Barta's bound for the Heisenberg model on a 16-site fragment of the body-centred cubic lattice

For 16 spins 1/2, H = Σ Sᵢ·Sⱼ over 26 bonds: 1–4, 2–4, 2–5, 2–6, 3–5, 3–6, 3–7, 4–8, 5–8, 5–9, 6–8, 6–9, 7–9, 8–10, 8–11, 8–12, 9–11, 9–12, 9–13, 10–14, 11–14, 11–15, 12–14, 12–15, 13–15, 13–16. Bound the lowest energy E with total Sᶻ = 0, and the step from E to the lowest energy with Sᶻ = 1.

Bounds are rounded outwards (lower ones down, upper ones up) unless marked “about”. Errors and the step's range come from the printed bounds.

Rotating the sublattice {1,2,3,8,9,14,15,16} by π about z (Marshall) makes every exchange element −1/2, so E ≥ min Hψ/ψ for any ψ > 0 on the 12,870 configurations with 8 spins down. By Lieb–Mattis the ground state has spin (8 − 8)/2 = 0, so E is its energy. If a counts antiparallel bonds, ψ = 1 has Hψ/ψ = 6.5 − a. As a is at most 26 and averages 26×2×8×8/(16×15) = 208/15, −19.5 ≤ E ≤ −7.366.

Take ψ = tᵃ with t = 1.23. Exchanging an antiparallel bond's spins adds −½t^(the change in a) to the diagonal energy. The worst configuration at each a:
a | configurations | down spins of the worst | Hψ/ψ
26 | 2 | {4,5,6,7,10,11,12,13} | −6.5 − ½(2t⁻² + 2t⁻³ + 2t⁻⁴ + 8t⁻⁵ + 2t⁻⁶ + 2t⁻⁷ + 8t⁻⁸) ≥ −10.844
24 | 4 | {1,5,6,7,10,11,12,13} | −5.5 − ½(t² + t⁻² + 4t⁻³ + 2t⁻⁴ + 6t⁻⁵ + 5t⁻⁶ + t⁻⁷ + 4t⁻⁸) ≥ −10.386
23 | 12 | {3,4,5,6,10,11,12,13} | −5 − ½(t³ + 2t⁻² + 3t⁻³ + 4t⁻⁴ + 5t⁻⁵ + 5t⁻⁶ + t⁻⁷ + 2t⁻⁸) ≥ −10.190
22 | 10 | {2,3,4,8,9,13,14,15} | −4.5 − ½(2t² + 6t⁻³ + 2t⁻⁴ + 4t⁻⁵ + 8t⁻⁶) ≥ −9.928
21 | 76 | {1,2,5,7,10,11,12,13} | −4 − ½(t³ + 2 + 2t⁻¹ + 3t⁻² + t⁻³ + 5t⁻⁴ + 5t⁻⁵ + 2t⁻⁶) ≥ −10.273
20 | 92 | {1,2,3,9…13} | −3.5 − ½(8 + 2t⁻² + 10t⁻³) ≥ −10.848
19 | 188 | {3,4,5,9…13} | −3 − ½(t⁴ + t² + 2t + 1 + t⁻¹ + 4t⁻² + 5t⁻³ + 3t⁻⁴ + t⁻⁵) ≥ −10.536
18 | 402 | {4…8,10,11,13} | −2.5 − ½(t⁸ + t + 1 + 2t⁻¹ + 3t⁻² + 5t⁻³ + 4t⁻⁴ + t⁻⁵) ≥ −10.434
17 | 720 | {1,2,7,9…13} | −2 − ½(2t⁴ + t³ + 5 + 2t⁻¹ + 2t⁻² + 5t⁻³) ≥ −10.537
16 | 1338 | {1,2,3,5,9,10,11,13} | −1.5 − ½(2t⁴ + 8 + 6t⁻¹) ≥ −10.228
15 | 1716 | {1,2,5,7,9,10,11,13} | −1 − ½(t⁶ + t⁴ + t² + 3t + 6 + 3t⁻¹) ≥ −10.697
14 | 2338 | {4,5,7…11,13} | −0.5 − ½(4t⁴ + 6t + 4) ≥ −10.768
13 | 2564 | {1,5,7,9,10,11,13,14} | −½(t⁶ + t⁴ + t³ + 3t² + 3t + 3 + t⁻¹) ≥ −9.828
12 | 1756 | {1,3,5,7,9,11,13,14} | 0.5 − ½(4t⁴ + 2t³ + t² + 3t + 2) ≥ −9.541
11 | 908 | {2,4,5,6,8,9,11,13} | 1 − ½(4t⁴ + 3t³ + t² + t + 2) ≥ −8.741
10 | 464 | {1,3,5,7,9,11,13,15} | 1.5 − ½(4t⁴ + 4t³ + 2t²) ≥ −8.313
9 | 208 | {2,3,5,6,7,9,10,13} | 2 − ½(2t⁶ + 3t⁴ + t² + t + 2) ≥ −7.268
8 | 56 | {1,7,9,11…15} | 2.5 − ½(4t⁶ + 2t³ + 2t²) ≥ −7.800
7 | 8 | {2…8,10} | 3 − ½(2t⁶ + 2t⁴ + t³ + 2t²) ≥ −5.196
6 | 8 | {1,4,8,10,11,12,14,15} | 3.5 − ½(4t⁶ + 2t⁴) ≥ −5.715
So E ≥ −10.848. Raising t worsens the row a = 14, and lowering it a = 20. Numerically, those values of a hold 5.5% and 8.2% of the true state's weight.

For comparison, H is the sum of the stars of 1, 3 and 6 bonds around {1,2,3,8,9,14,15,16}, with the minima −(1 + 2)/4, −(3 + 2)/4 and −(6 + 2)/4, so E ≥ −2×0.75 − 4×1.25 − 2×2 = −10.5.

The eigenvector certifies −9.48564 ≤ E ≤ −9.48563. Barta's and Rayleigh's bounds, each optimized, with parameters counted after symmetry and errors relative to that upper end:
  tᵃ (1 parameter): −10.825 (14%) and −8.952 (5.6%)
  a factor per bond (9 parameters, 0.2 s): −10.296 (8.5%) and −9.298 (2.0%)
  + pairs at distance 2 (24 parameters, 0.4 s): −10.028 (5.7%) and −9.381 (1.1%)
  + all pairs (43 parameters, 0.7 s): −9.858 (3.9%) and −9.433 (0.55%)
Rayleigh's best t is about 1.302, and at its unrounded value Barta's bound is about −12.2.

With 7 spins down, such functions give [−9.585, −9.073]. So by them alone the singlet–triplet gap lies between −9.585 + 9.433 = −0.152 and −9.073 + 9.858 = 0.785, which doesn't even show its sign. That sector's eigenvector certifies [−9.12438, −9.12437], and the two eigenvectors narrow the difference to [0.36125, 0.36127].